Relaxation rate of a birth–death process with cooperatively repressed production

A count n = 0, 1, 2, … rises by one at rate b(n) = 100/(n² + 1) (cooperatively repressed production) and falls by one at rate d(n) = 0.02n(n − 1)(n − 2) + 0.5n/(n + 6) (three-body loss + Michaelis–Menten removal). Bound the generator's gap Δ, with no cut-off on n.

Bounds are rounded outwards (lower ones down, upper ones up), and the constant B in Hardy's inequality is rounded up. Percentages come from the printed bounds.

For any observable f, the differences f(n+1) − f(n) decay under a tridiagonal matrix whose row n is −d(n), a(n) = b(n) + d(n+1), −b(n+1). Constants drop out, so its lowest level is Δ. A positive trial vector with successive ratios v(n) gives Chen's Barta-type bound Δ ≥ inf κ(n), κ = a(n) − d(n)/v(n−1) − b(n+1)v(n).
With v = 1, κ = (3n⁸ + 42n⁷ + 168n⁶ + 162n⁵ + 237n⁴ + 10168n³ + 135372n² + 485048n + 210300)/[50(n + 7)(n + 6)(n² + 1)(n² + 2n + 2)], and runs 701/14, 30.05, 10.16, 4.511, 2.783, 2.366, 2.522, 2.998, …. Its least value is at n = 5, so Δ ≥ 2.36.

From π(n+1)/π(n) = b(n)/d(n+1), the equilibrium π runs 1.1×10⁻¹⁰, 1.5×10⁻⁷, 0.000061, 0.0043, 0.063, 0.258, 0.374, 0.226, 0.065, 0.0096, …, with median 6. Hardy's inequality gives Δ ≥ 1/(4B), where B is the largest product of a tail's probability and the resistance Σ1/(πb) between it and the median. From the unrounded π, the largest on each side are 0.3246 × 1.009 for n ≤ 5 and 0.3012 × 0.9890 for n ≥ 7. So Δ ≥ 1/(4 × 0.328) ≥ 0.762.

To force κ ≥ x, take p(n) = b(n+1)v(n) from the pivots p(n) = a(n) − x − b(n)d(n)/p(n−1). Long values of b, d and a are shown to five digits, but used unrounded:
n | b | d | a | p at x = 2.61, rounded down | at 2.63, up
0 | 100 | 0 | 1401/14 | 97.4 | 97.5
1 | 50 | 1/14 | 50.125 | 47.4 | 47.5
2 | 20 | 0.125 | 3043/150 | 17.6 | 17.7
3 | 10 | 43/150 | 10.68 | 7.9 | 7.89
4 | 100/17 | 0.68 | 7.3096 | 4.19 | 4.18
5 | 50/13 | 157/110 | 1689/260 | 2.57 | 2.56
6 | 100/37 | 2.65 | 7.1719 | 1.77 | 1.75
7 | 2 | 581/130 | 1576/175 | 1.34 | 1.27
8 | 20/13 | 1226/175 | 7747/650 | 1.26 | 0.802
9 | 50/41 | 10.38 | 15.932 | – | −2.48
As p(8) ≥ b(9), continue with v = 1. Then κ(9 + j) − 2.61 ≥ (6j⁸ + 516j⁷ + 18975j⁶ + 388287j⁵ + 4810353j⁴ + 36652253j³ + 165770304j² + 400289962j + 387977880)/[100(j + 16)(j + 15)(j² + 18j + 82)(j² + 20j + 101)] ≥ 0, so Δ ≥ 2.61. The pivot −2.48 shows that a finite block has a level at or below 2.63, so Δ ≤ 2.63.

The same two tests, with x optimized:
pivots kept | tail v | Δ ≥ | Δ ≤ | width over the best upper bound | seconds
2 | 1 | 2.36 | 50.1 | 1822% | 0.4
3 | 1 | 2.36 | 20.3 | 685% | 0.4
5 | 1 | 2.36 | 6.35 | 152% | 0.5
7 | 1 | 2.51 | 3.18 | 26% | 0.5
9 | 1 | 2.6161 | 2.637 | 0.80% | 0.5
10 | 1 | 2.61992 | 2.6214 | 0.056% | 0.5
12 | 1 | 2.62019 | 2.62020 | <0.001% | 0.5

So 2.62019 ≤ Δ ≤ 2.62020, a width of under 0.001% of the upper bound. Hardy reaches 29% of that bound, and v = 1 reaches 90%. The test function n has ⟨b⟩/Var n ≈ 2.979/1.132, about 1.00 times that bound (uncertified).